Heat-bath dynamics of the paths of a 4-state Markov chain

A doubly infinite sequence of the letters a, b, c, d is a stationary Markov chain, whose transition matrix is [[3,1,1,1], [2,0,3,1], [1,3,0,2], [0,4,1,1]]/6. At rate 1 each site is redrawn given all the others. Bound the generator's gap Δ in equilibrium.

All bounds are rounded outwards (lower ones down, upper ones up). The percentage width comes from the printed bounds, as does the percentage after “at least”, which is rounded down.

Minus the generator is H = Σhᵢ, with projectors hᵢ = 1 − (conditional average over site i). In each context, with a dot for that site, the odds of a:b:c:d are
9:2:1:0 in a·a
3:0:3:4 in a·b
3:3:0:1 in a·c
3:1:2:1 in a·d
2:0:1:0 in b·a
2:0:9:4 in b·b
2:0:0:1 in b·c
2:0:6:1 in b·d
1:2:0:0 in c·a
1:0:0:8 in c·b
1:9:0:2 in c·c
1:3:0:2 in c·d
0:8:1:0 in d·a
0:0:3:4 in d·b
0:12:0:1 in d·c
0:4:2:1 in d·d
The moves connect all fillings of 2 or more sites, so only constants are invariant.

Path coupling gives Δ ≥ κ if a one-site difference between two copies always heals faster, by κ, than it spreads. The same update rule extends to forbidden configurations, so the copies may pass through those. The difference heals at rate 1, and spreads at the total variation by which it shifts a neighbour's law. When the site beyond is a, b, c, d, that is:
difference | left | right | worst total
a/b | 37/60, 8/15, 8/9, 8/9 | 1/4, 3/10, 3/7, 8/21 | 83/63
a/c | 17/42, 1/3, 1/4, 1/9 | 1/2, 22/45, 29/84, 23/42 | 20/21
a/d | 29/84, 4/9, 1/3, 20/63 | 3/4, 3/10, 45/91, 3/7 | 43/36
b/c | 39/70, 3/5, 3/4, 12/13 | 2/3, 28/45, 3/4, 13/18 | 87/52
b/d | 19/70, 7/45, 5/9, 4/7 | 8/9, 32/105, 12/13, 38/63 | 136/91
c/d | 2/7, 2/3, 1/4, 32/91 | 1/3, 3/7, 9/52, 5/14 | 23/21
So κ = 1 − 87/52 = −35/52, which fails.

H² is H plus anticommutators, and only nearby ones can be negative. They obey {hᵢ,hⱼ} ≥ −c(hᵢ + hⱼ), with c the largest canonical correlation below 1 between the two sites, given the rest. The leading cases, one for each nonzero value:
context | joint weights | c²
a··a | [[27,6,3,0], [6,0,3,0], [3,6,0,0], [0,8,1,0]] | 720x² − 361x + 24 = 0, x = 0.422
a··c | [[9,9,0,3], [2,0,0,1], [1,9,0,2], [0,12,0,1]] | 458640x² − 151231x + 2124 = 0, x = 0.315
a··d | [[9,3,6,3], [2,0,6,1], [1,3,0,2], [0,4,2,1]] | 0.310
b··a | [[18,4,2,0], [0,0,0,0], [9,18,0,0], [0,8,1,0]] | 1215x² − 441x + 16 = 0, x = 0.322
c··a | [[9,2,1,0], [18,0,9,0], [0,0,0,0], [0,16,2,0]] | 11664x² − 9081x + 400 = 0, x = 0.732
c··c | [[3,3,0,1], [6,0,0,3], [0,0,0,0], [0,24,0,2]] | 819x² − 550x + 4 = 0, x = 0.664
c··d | [[3,1,2,1], [6,0,18,3], [0,0,0,0], [0,8,4,2]] | 3969x² − 2037x + 116 = 0, x = 0.448
d··a | [[0,0,0,0], [24,0,12,0], [3,6,0,0], [0,8,1,0]] | 2457x² − 1817x + 32 = 0, x = 0.721
d··c | [[0,0,0,0], [8,0,0,4], [1,9,0,2], [0,12,0,1]] | 34398x² − 24073x + 72 = 0, x = 0.697
d··d | [[0,0,0,0], [8,0,24,4], [1,3,0,2], [0,4,2,1]] | 51597x² − 29584x + 1080 = 0, x = 0.534
So c ≤ 0.856: H² ≥ (1 − 2c)H has coefficient −0.712 and fails.

The transfer matrix on a, b, c, d is [[3,1,1,1], [2,0,3,1], [1,3,0,2], [0,4,1,1]]/6. From (3x + 1)(x − 1)(12x² − 1) = 0 its top eigenvalue is 1, with left vector (12, 13, 10, 9) and right (1, 1, 1, 1). So P(aa) = 3/22, P(ab) = 1/22, P(ac) = 1/22, P(ad) = 1/22, P(ba) = 13/132, P(bc) = 13/88, P(bd) = 13/264, P(ca) = 5/132, P(cb) = 5/44, P(cd) = 5/66, P(db) = 3/22, P(dc) = 3/88, P(dd) = 3/88.

Upper bounds. A test function Σₓe^(ikx)uₓ gives Δ ≤ f/S, its Dirichlet form over its variance, per site. Below, [w] is 1 where the string w occurs and 0 elsewhere. For u = [b] − [c] at k = π, f sums probability × rate × |change|² over one direction of each move that contributes: a(b→a)a 1/66 × 3/4 × 1; a(b→a)c 1/44 × 3/7 × 1; a(b→a)d 1/132 × 3/7 × 1; a(c→a)a 1/132 × 3/4 × 1; a(c→a)b 1/44 × 3/10 × 1; a(c→a)d 1/66 × 3/7 × 1; a(c→b)a 1/132 × 1/6 × 4; a(c→b)d 1/66 × 1/7 × 4; a(d→b)c 1/132 × 3/7 × 1; a(d→b)d 1/132 × 1/7 × 1; a(d→c)b 1/33 × 3/10 × 1; a(d→c)d 1/132 × 2/7 × 1; b(c→a)a 13/528 × 2/3 × 1; b(c→a)b 13/176 × 2/15 × 1; b(c→a)d 13/264 × 2/9 × 1; b(d→c)b 13/396 × 3/5 × 1; b(d→c)d 13/1584 × 2/3 × 1; c(b→a)a 5/132 × 1/3 × 1; c(b→a)c 5/88 × 1/12 × 1; c(b→a)d 5/264 × 1/6 × 1; c(d→b)c 5/396 × 3/4 × 1; c(d→b)d 5/396 × 1/2 × 1; d(c→b)a 1/176 × 8/9 × 4; d(c→b)d 1/88 × 4/7 × 4; d(d→b)c 1/176 × 12/13 × 1; d(d→b)d 1/176 × 4/7 × 1; d(d→c)b 1/44 × 3/7 × 1; d(d→c)d 1/176 × 2/7 × 1. S is the Fourier sum of the covariances at all distances. The best few distinct bounds from each length of string, with k the best multiple of π/2 or π/3 for each u:
u | mean | covariance at distance 0, 1, … | k | S | f | Δ ≤
[b] | 13/44 | 403/1936, −169/1936, 13/363 | π | 481/968 | 0.0884 | 0.178
[c] | 5/22 | 85/484, −25/484, 35/1452 | π | 85/242 | 0.119 | 0.339
[b] − [c] | 3/44 | 1003/1936, −515/1936, 655/5808 | π | 125/88 | 0.2373 | 0.168
[b] − [d] | 1/11 | 119/242, −58/363, 119/2904 | π | 225/242 | 0.258 | 0.278
[bc] | 13/88 | 975/7744, −169/7744, 117/7744 | π | 819/3872 | 0.0948 | 0.449
[cb] | 5/44 | 195/1936, −25/1936, 15/968 | π | 45/242 | 0.0915 | 0.493
Optimizing u on 2, 3, 4, 5 sites (9, 29, 93, 299 parameters, 0.4 s) gives Δ ≤ 0.139, 0.1223, 0.1214, 0.1213 at k = π.

Lower bounds. Let εₘ be the least nonzero level of m consecutive terms with the worst fixed boundary. Terms more than 1 apart commute, so their products are ≥ 0, and ‖h‖ ≤ 1. Squaring the block and adding its translates, as Knabe did, then gives Δ ≥ (mεₘ − 1)/(m − 1), which no length below makes positive. A semidefinite program also finds a γ for which H² − γH splits into positive m-term pieces and positive distant products, so Δ ≥ γ.
m | largest matrix | εₘ ≥ | that boundary | unknowns in the program | γ | seconds
2 | 13 | 0.1446 | c…a | 37 | fails (≈ −0.31) | 0.05
3 | 42 | 0.1306 | c…a | 527 | 0.0864 | 0.3
4 | 135 | 0.1302 | d…a | 5923 | 0.1186 | 48

So 0.1186 ≤ Δ ≤ 0.1213, a width of 2.2% of the upper bound. The level ε₄ exceeds Δ by at least 7.3%.